Free energy of the spin-½ XY ferromagnet in a field on the NbO net at T = 3

The infinite NbO net has sites A, B and C in each cell (x,y,z). The bonds are A–B, A–B(−1,−1,0), A–C, A–C(−1,0,−1), B–C(0,1,0), B–C(0,0,−1) and their translates, where a bare letter means cell 0. Each site has Pauli matrices X, Y, Z, and H is the sum of −XᵢXⱼ − YᵢYⱼ over bonds and −2 Zᵢ over sites. Bound f = −T ln tr e^(−H/T) per site.

Bounds are rounded outwards (lower ones down, upper ones up). Gaps and their scale Δ come from the printed numbers, and Δ is rounded up.

Cover the lattice with copies of a tile of N sites. The product of their Gibbs states gives Nf ≤ −T ln tr e^(−H_tile/T) + ⟨cut bonds⟩ (Gibbs–Bogoliubov). For a lower bound, put bonds related by H's symmetries in one class, and divide each coupling in the tile by the share of its class that the tiles keep. H is then the mean of that tiling's symmetric images, and as f is concave in H, Nf is at least the scaled tile's free energy.

The tile 1 = A, 2 = B, 3 = C has these levels, with Sᶻ = ΣZᵢ/2.
Sᶻ = ±1/2: on ↑↑↓, ↑↓↑, ↓↑↑, [0, 0, −2; 0, 0, −2; −2, −2, 0] gives −2√2, 0, 2√2
Sᶻ = ±3/2: 0
These are without the field, which adds −4 Sᶻ.
The trace is e^(2) + e^(1.61) + e^(2/3) + e^(0.28) + e^(−0.28) + … ≈ 17.262, and the cut bonds average zero, so f ≤ −2.8485. Scaling 1–2, 1–3 by 3 makes the trace e^(3.4951) + e^(2.162) + e^(2) + e^(2/3) + e^(−2/3) + … ≈ 51.77, so f ≥ −3.9469.

The tile 1 = C(0,0,−1), 2 = B(0,−1,0), 3 = A, 4 = B, 5 = C, 6 = A(1,0,0), repeated by (2,0,0), (1,1,0) and (1,0,1), has these levels.
Sᶻ = 0: −8, −4 (×4), −2 (×4), 0 (×2), 2 (×4), 4 (×4), 8
Sᶻ = ±1: −4√3, −2√3 (×4), 0 (×5), 2√3 (×4), 4√3
Sᶻ = ±2: on ↑↑↑↑↑↓, ↑↑↑↑↓↑, ↑↑↑↓↑↑, ↑↑↓↑↑↑, ↑↓↑↑↑↑, ↓↑↑↑↑↑, [0, 0, 0, 0, −2, −2; 0, 0, 0, −2, −2, 0; 0, 0, 0, −2, 0, −2; 0, −2, −2, 0, 0, 0; −2, −2, 0, 0, 0, 0; −2, 0, −2, 0, 0, 0] gives −4, −2 (×2), 2 (×2), 4
Sᶻ = ±3: 0
These are without the field, which adds −4 Sᶻ.
The trace is 2e^(4) + e^(3.64) + 2e^(10/3) + e^(8/3) + 4e^(2.49) + … ≈ 345.2, so f ≤ −2.9220. Scaling 1–4, 3–4, 2–5, 3–5, 1–6, 2–6 by 2 makes the trace e^(5.95) + 2e^(16/3) + 3e^(4) + 4e^(3.64) + e^(3.29) + … ≈ 1261, so f ≥ −3.5699.

These are the bounds from the most compact tiles found, with times that leave out that search.
N | bonds kept | f ≥ | f ≤ | time
3 | 2 of 6 | −3.9469 | −2.8485 | 0.02 s
6 | 6 of 12 | −3.5699 | −2.9220 | 0.02 s
9 | 10 of 18 | −3.4841 | −2.9463 | 0.05 s
12 | 14 of 24 | −3.4474 | −2.9584 | 2 s

Now order the sites by z, then y, then x, then letter. Give each a shield, a few earlier sites, and let h be its bonds to earlier sites plus its field. By strong subadditivity, f is at least the mean over sites of ⟨h⟩ − T[S(site and shield) − S(shield)]. Each term alone is at least −T ln λmax(R), where R is e^(−h/T) traced over the site.
A has the earlier neighbours B(−1,−1,0), C(−1,0,−1), and R has eigenvalues 2.461, 2.867, 3.083, 3.488. Its shield then grows by B(0,−1,0), C(0,0,−1), C(0,1,−1).
B has the earlier neighbours A, C(0,0,−1), and R has eigenvalues 2.461, 2.867, 3.083, 3.488. Its shield then grows by C(0,1,−1), C(1,1,−1), B(−1,0,0).
C has the earlier neighbours A, B(0,−1,0), and R has eigenvalues 2.461, 2.867, 3.083, 3.488. Its shield then grows by C(−1,0,0), C(0,−1,0), C(−1,−1,0).
So −ln(3.488 × 3.488 × 3.488) gives f ≥ −3.75. The Markov entropy decomposition instead minimizes that mean over density matrices that agree wherever their images under H's symmetries overlap, with shields grown to k sites. Its gap to the best tiling's f ≤ −2.9584 is given relative to Δ = 1.12, the most that the best lower bound lets f lie below −T ln 2.
k | unknown averages | f ≥ | gap/Δ | time
2 | 8 | −3.3786 | 38% | 0.2 s
3 | 55 | −3.2409 | 25% | 0.6 s
4 | 246 | −3.2014 | 22% | 2 s
5 | 1089 | −3.1910 | 21% | 16 s

These are some uncertified averages in the density matrices that attain those bounds, with a dash where none of them holds the sites.
average | k = 2 | k = 3 | k = 5
⟨XX⟩ on A, B | 0.344 | 0.300 | 0.269
⟨Z⟩ on A | 0.397 | 0.422 | 0.433
⟨XX⟩ on A, B(0,−1,0) | 0.482 | 0.249 | 0.140
⟨XX⟩ on B(−1,−1,0), B(0,−1,0) | – | 0.215 | 0.127
⟨XX⟩ on C(−1,0,−1), B(0,−1,0) | – | 0.439 | 0.135
⟨XX⟩ on B(0,−1,0), C(−1,0,0) | – | 0.364 | 0.214

With translations as the only lattice symmetry, k = 4 gives −3.2209. For comparison, the high-temperature series −T ln 2 − 4T⁻¹ + (35/3)T⁻³ is no bound. It is set beside the bounds on f here.
T | k = 4 ≥ | tiles ≤ | series
12 | −8.646 | −8.577 | −8.644
6 | −4.788 | −4.658 | −4.772
3 | −3.202 | −2.958 | −2.981
3/2 | −2.791 | −2.348 | −0.250
3/4 | −2.780 | −2.162 | 21.801